Quantum bond vibrations in an acyclic C₁₃H₁₅⁺ skeleton

In a Su–Schrieffer–Heeger model without Coulomb terms, 12 π electrons in all, each of spin ½, move on 13 carbon atoms, bonded along 1–2–3–4–5–6–7–8, 3–13, 5–11–12, 6–10, 7–9. The one-electron matrix h has −t on each of the 12 bonds, and each t is the coordinate of its own untruncated oscillator, with the potential (t − 1)²/κ and the quantum ω. In units of an unstrained bond's hopping, κ = 1 and ω = 0.1. Enclose the ground energy E, counted from the free oscillators' zero-point energy.

Bounds are rounded outwards (lower ones down, upper ones up), and both terms of a bond's energy are rounded so as to lower it. The tables' gaps come from the printed numbers.

At t = 1, det(x + h) = x(x⁴ − 4x² + 2)(x⁸ − 8x⁶ + 17x⁴ − 10x² + 1). The occupied Hückel levels are −2.232, −1.848, −1.464, −0.865, −0.765, −0.354, which before rounding give −15.057. A Lewis structure that doubles 1–2, 3–13, 4–5, 6–10, 7–9, 11–12, at t = 2, gives E ≤ −6·3 = −18.

At any geometry the electrons' energy is at least −tr|X| − μ, with X = h − μ, and tr|X| ≤ tr(A + XA⁻¹X)/2 for every matrix A > 0. That is quadratic in the t's, so H lies above a set of softened harmonic oscillators. For μ = 0 and a diagonal A, each atom adds −A/2. A bond gains −ct², with c the mean of 1/A on its two atoms, and its ground energy is −c/(1 − κc) + (ω/2)(√(1 − κc) − 1).
A = 2.4, as in McClelland's bound, gives E ≥ −13·1.2 − 12(0.7143 + 0.0119) = −24.3144. Better, take A = 1.8 on the six atoms with one bond, 2.4 on the three atoms with two bonds and 2.9 on the four atoms with three bonds:
two bonds of type 1–2: c = 35/72, 1 − κc = 37/72, energy −0.946 − 0.0142
four bonds of type 1–3: c = 235/522, 1 − κc = 287/522, energy −0.8189 − 0.013
four bonds of type 2–3: c = 265/696, 1 − κc = 431/696, energy −0.6149 − 0.0107
two bonds of type 3–3: c = 10/29, 1 − κc = 19/29, energy −0.5264 − 0.0096
So E ≥ −(6·1.8 + 3·2.4 + 4·2.9)/2 − 2·0.9602 − 4·0.8319 − 4·0.6256 − 2·0.536 = −23.6224.

From above, relaxing the bonds to t = 1 + κp, with p the bond order, moves the levels to −3.42, −2.91, −2.46, −1.72, −1.56, −0.91, at an elastic cost of 5.522. From the unrounded levels, that determinant gives E ≤ −20.429, and mixing in states with one phonon and one electron–hole pair gives E ≤ −20.470 (30 ms). The unrounded levels' HOMO–LUMO gap goes from 0.354 to 0.906. The tables give upper minus lower bound relative to the upper bound's gain over Hückel, here 5.413. The choice A = |X|, with μ at the Fermi level, makes the inequality exact at one geometry. At the relaxed one its diagonal is 1.86, 2.25, 2.53, 2.02, 2.40, 2.49, 2.63, 1.37, 1.37, 1.73, 2.27, 1.83, 1.66. The first two rows are worked above, and the last bound is a separate certificate with a full matrix A.
A | E ≥ | gap
a number | −24.3144 | 71%
by number of bonds | −23.6224 | 58%
|X| with every t ≈ 1.62 | no bound: the oscillators are unstable | undefined
|X| at the relaxed geometry | no bound: the oscillators are unstable | undefined
optimized (0.1 s) | −20.716 | 4.5%

The optimized A leaves frequencies of 0.13, 0.29, 0.42, 0.48, 0.55, 0.59, 0.67, 0.70, 0.73, 0.76, 0.78, 0.80 times ω. Against the determinant it loses 0.287, 11% of that in the potential's minimum and 89% in zero-point energy, while the phonon admixture gains 0.041. Uncertified:
bonds | Hückel p | relaxed t | mean t in the lower bound
1–2 | 0.91 | 1.95 | 1.94
2–3 | 0.40 | 1.30 | 1.31
3–4 | 0.46 | 1.35 | 1.39
3–13 | 0.79 | 1.88 | 1.84
4–5 | 0.73 | 1.84 | 1.77
5–6 | 0.40 | 1.31 | 1.34
5–11 | 0.44 | 1.33 | 1.35
6–7 | 0.35 | 1.27 | 1.27
6–10 | 0.84 | 1.91 | 1.88
7–8, 7–9 | 0.66 | 1.68 | 1.67
11–12 | 0.89 | 1.94 | 1.92

one change | range of relaxed t | E ≥, relaxed A | E ≥, optimized A | E ≤ | gap
ω = 0.03 | as above | unstable | −20.529 | −20.441 | 1.6%
ω = 0.3 | as above | unstable | −21.190 | −20.544 | 12%
ω = 0.5 | as above | unstable | −21.624 | −20.608 | 18%
ω = 1 | as above | unstable | −22.615 | −20.741 | 33%
κ = 0.1 | 1.03 to 1.09 | −15.618 | −15.617 | −15.585 | 6.1%
κ = 0.2 | 1.07 to 1.18 | −16.179 | −16.178 | −16.116 | 5.9%
κ = 0.3 | 1.10 to 1.28 | −16.742 | −16.739 | −16.650 | 5.6%
κ = 1.2 | 1.31 to 2.15 | unstable | −21.873 | −21.583 | 4.4%
κ = 1.5 | 1.36 to 2.44 | unstable | −23.627 | −23.268 | 4.4%